A one-dimensional atom A₂B with contact forces

The real line holds two bosons A of mass 1 and charge −1 and a fixed centre B of charge 4. H = Σpᵢ²/2mᵢ + Σgᵢⱼδ(xᵢ − xⱼ) over three pairs (ħ = 1), with the charges' products g(AA) = 1 and g(AB) = −4. Is A₂B stable, and where is the bottom E of its spectrum?

Decimal bounds, including those on the margin of stability, are rounded outwards (lower ones down, upper ones up). Percentages come from the printed bounds.

A pair of reduced mass μ has the cusp exp(−κ|x|), with κ = −μg: κ(AA) = −1 × 1/2 = −1/2 and κ(AB) = 4 × 1 = 4. So AB is bound at −½ × 4 × 4 = −8.

Share each particle's kinetic energy equally among its attractive pairs (one for A), which then have reduced masses μ(AB) = 1. Dropping the AA repulsion leaves E ≥ −Σμg²/2 = −16.

Barta: E is at least the least Hψ/ψ of any positive ψ. The product ψ of the three cusps cancels every δ, and decays in each gap at the rate a = Σκ of the pairs spanning it. With vᵢ = −∂ᵢ ln ψ/mᵢ, the two orderings up to reflection have
ordering | a | v | Hψ/ψ = −Σ½mv² | probability
AAB | 7/2, 8 | −7/2, −9/2, 0 | −49/8 − 81/8 = −65/4 | 7/15
ABA | 7/2, 7/2 | −7/2, 0, 7/2 | −49/8 − 49/8 = −49/4 | 8/15
The least value, in AAB, proves E ≥ −65/4 = −16.2500. The probabilities go as 1/Πa, halved for ABA with no separate mirror image, and averaging gives E ≤ −847/60 ≤ −14.1166.

The v need not be a gradient. Squaring ∂ᵢ + mᵢvᵢ proves E ≥ −max Σ½mv² whenever the separation speeds of two neighbours, before and after their exchange, add up to at least −2g: −2 for AA and 8 for AB. The centre B keeps v = 0. The optimum rounds to this, with v reversed and negated in mirror images.
ordering | v | Σ½mv²
AAB | −3.23, −4.23, 0 | 14.1629
ABA | −3.77, 0, 3.77 | 14.2129
In AAB, for instance, AA has 2 × (−1) = −2 and AB has 4.23 + 3.77 = 8 with ABA. Hence E ≥ −14.2129.

For an upper bound, let the rate in a gap depend freely on the two groups that it separates: a = 3.6 for A–AB and 7.8 for B–A₂.
ordering | probability | v | Σ½mv² | contacts Σga
AAB | 0.4800 | −3.6, −4.2, 0 | 15.30 | 3.6 − 31.2 = −27.6
ABA | 0.5200 | −3.6, 0, 3.6 | 12.96 | −14.4 − 14.4 = −28.8
The unrounded entries give E ≤ −14.1408, and sums of 3, 8 and 24 such functions, with identical particles told apart and then symmetrized, give −14.1544, −14.1585 and −14.1591 (0.52 s).

Against E ≤ −14.1591, relative gaps are 13% for shared kinetic energy, 15% for Barta and 0.20% for the unrounded v, whose bound is −14.1878 (4 ms). Dropping the AA repulsion lowers that to −16.000. Uncertified, the optimum's multipliers (and the trial state) give probability 0.498 (0.512) to ABA and 0.502 (0.488) to AAB, while ⟨δ⟩ is 1.62 (1.69) for AA and 3.75 (3.75) for AB.

Thresholds are −8 for A + AB and 0 for B + A₂. So A₂B is stable, by at least 6.1591 and at most 6.1878, against A + AB.